Magnetization steps of spins 1 on a polyhedron of 6 triangles, 3 quadrilaterals and 1 hexagon

All 10 sites have spin s = 1. H = Σ J Sᵢ·Sⱼ over 18 bonds:
J = 1 on the path 1–2–…–10, 1–6, 1–10, 2–4, 2–6, 2–10, 3–9, 5–7, 6–10, 8–10
Bound the lowest energy E(S) of each total spin. With M the total Sᶻ, which M are provably the ground state's in H − hM?

Bounds on E(S) are rounded outwards (lower ones down, upper ones up), and the largest ε is rounded up. Gaps, steps and percentages come from the printed numbers.

The polarized state has E(10) = 18×1 = 18. A magnon Σ uᵢS⁻ᵢ lowers this by ε if εuᵢ = Σⱼ J sⱼ(uᵢ − uⱼ). Here Σⱼ J sⱼ is 3 on {1,3,4,5,7,8,9} and 5 on {2,6,10}, which leads to ε(ε − 2)(ε − 5)²(ε³ − 12ε² + 42ε − 41)² = 0. The largest ε is the top root of ε³ − 12ε² + 42ε − 41, just under 6.529 (2-fold). With each spin split into 2s spins 1/2, magnons are bosons whose hard cores and SᶻSᶻ repulsion (J > 0) only raise the energy, so E(10 − k) ≥ 18 − 6.529k, and ε is the saturation field.

For S = 7, split H − 4M into solvable pieces, whose minima add up to a lower bound. S(A) sums the spins on the sites A, and a ⊗ b → c gives the sizes of two spins and of their sum. M′ is a piece's own M:
  S₃·S₉ − 2M′ is least at 1 ⊗ 1 → 1: −1 − 2×1 = −3; likewise S₄·S₅ and S₇·S₈
  0.5 S(2,3,4)² − 2M′ is least at spin 1: 0.5×2 − 2×1 = −1; likewise S(5,6,7)² and S(8,9,10)²
  0.5 S(1,2,6,10)² − 2M′ is least at spin 1: 0.5×2 − 2×1 = −1
The pieces' fields total 2 on 1; 2×2 = 4 on 2…10. The field missing on single spins costs at most 2×1 = 2. Subtract the squares' s(s+1) terms, 13. The sum is −3×3 − 3×1 − 1 − 2 − 13 = −28, so at M = S, E(S) ≥ −28 + 4S.

A moment bound minimizes ⟨H⟩ requiring only ⟨O†O⟩ ≥ 0 for spin polynomials O of a given degree (at degree 3, scalars and vectors on connected sites), and that S² acts as S(S+1) in the moments used. From degree 2 it also uses two facts about a sector's lowest state: ⟨[H, Sᵢ·Sⱼ×Sₖ]⟩ = 0, and ⟨[O, [H, O]]⟩ ≥ 0 for O = Σ c Sᵢ·Sⱼ. At S = 7 the sizes are 10 (<0.1 s), 200 (0.2 s) and 1219 (2 s) moments. Certified bounds on E(S), with the pieces retuned for each S:
S | multiplets | magnons ≥ | pieces ≥ | degree 1 ≥ | degree 2 ≥ | degree 3 ≥ | trial ≤
9 | 9 | 11.471 | 11.000 | 3.112 | 11.311 | 11.470 | 11.472
8 | 45 | 4.942 | 5.000 | −1.667 | 5.559 | 5.783 | 5.904
7 | 155 | −1.587 | 0.000 | −5.862 | 0.687 | 0.960 | 1.141
6 | 405 | −8.116 | −4.000 | −9.472 | −3.429 | −3.142 | −2.759
5 | 837 | −14.645 | −8.000 | −12.499 | −6.885 | −6.587 | −6.073
4 | 1398 | −21.174 | −12.000 | −14.942 | −9.703 | −9.406 | −8.909
3 | 1890 | −27.703 | −14.000 | −16.800 | −11.883 | −11.591 | −10.999
2 | 2025 | −34.232 | −16.000 | −18.072 | −13.428 | −13.129 | −12.754
1 | 1585 | −40.761 | −18.000 | −18.751 | −14.321 | −13.991 | −13.675
0 | 603 | −47.290 | −19.000 | −18.667 | −14.516 | −14.180 | −13.988

Relative to the spectrum's width, about 18 + 13.988 = 31.988, the worst gaps to the trial energies are 104% for magnons (at S = 0), 16% for pieces (at S = 0), 26% for degree 1 (at S = 9), 2.8% for degree 2 (at S = 3) and 1.9% for degree 3 (at S = 3).

M = S is lowest wherever its trial energy − hS is below the lower bound − hS′ of every other spin S′. That proves these steps below saturation:
  M = 1 between h = −13.675 + 14.18 = 0.505 and −13.129 + 13.675 = 0.546
  M = 7 between h = 1.141 + 3.142 = 4.283 and 5.783 − 1.141 = 4.642
  M = 8 between h = 5.904 − 0.96 = 4.944 and 11.471 − 5.904 = 5.567
  M = 9 between h = 11.472 − 5.783 = 5.689 and 18 − 11.472 = 6.528
The widest of these, at 9/10 of the full M, spans 13% of the saturation field. The table leaves M = 0, 2, 3, 4, 5 and 6 undecided.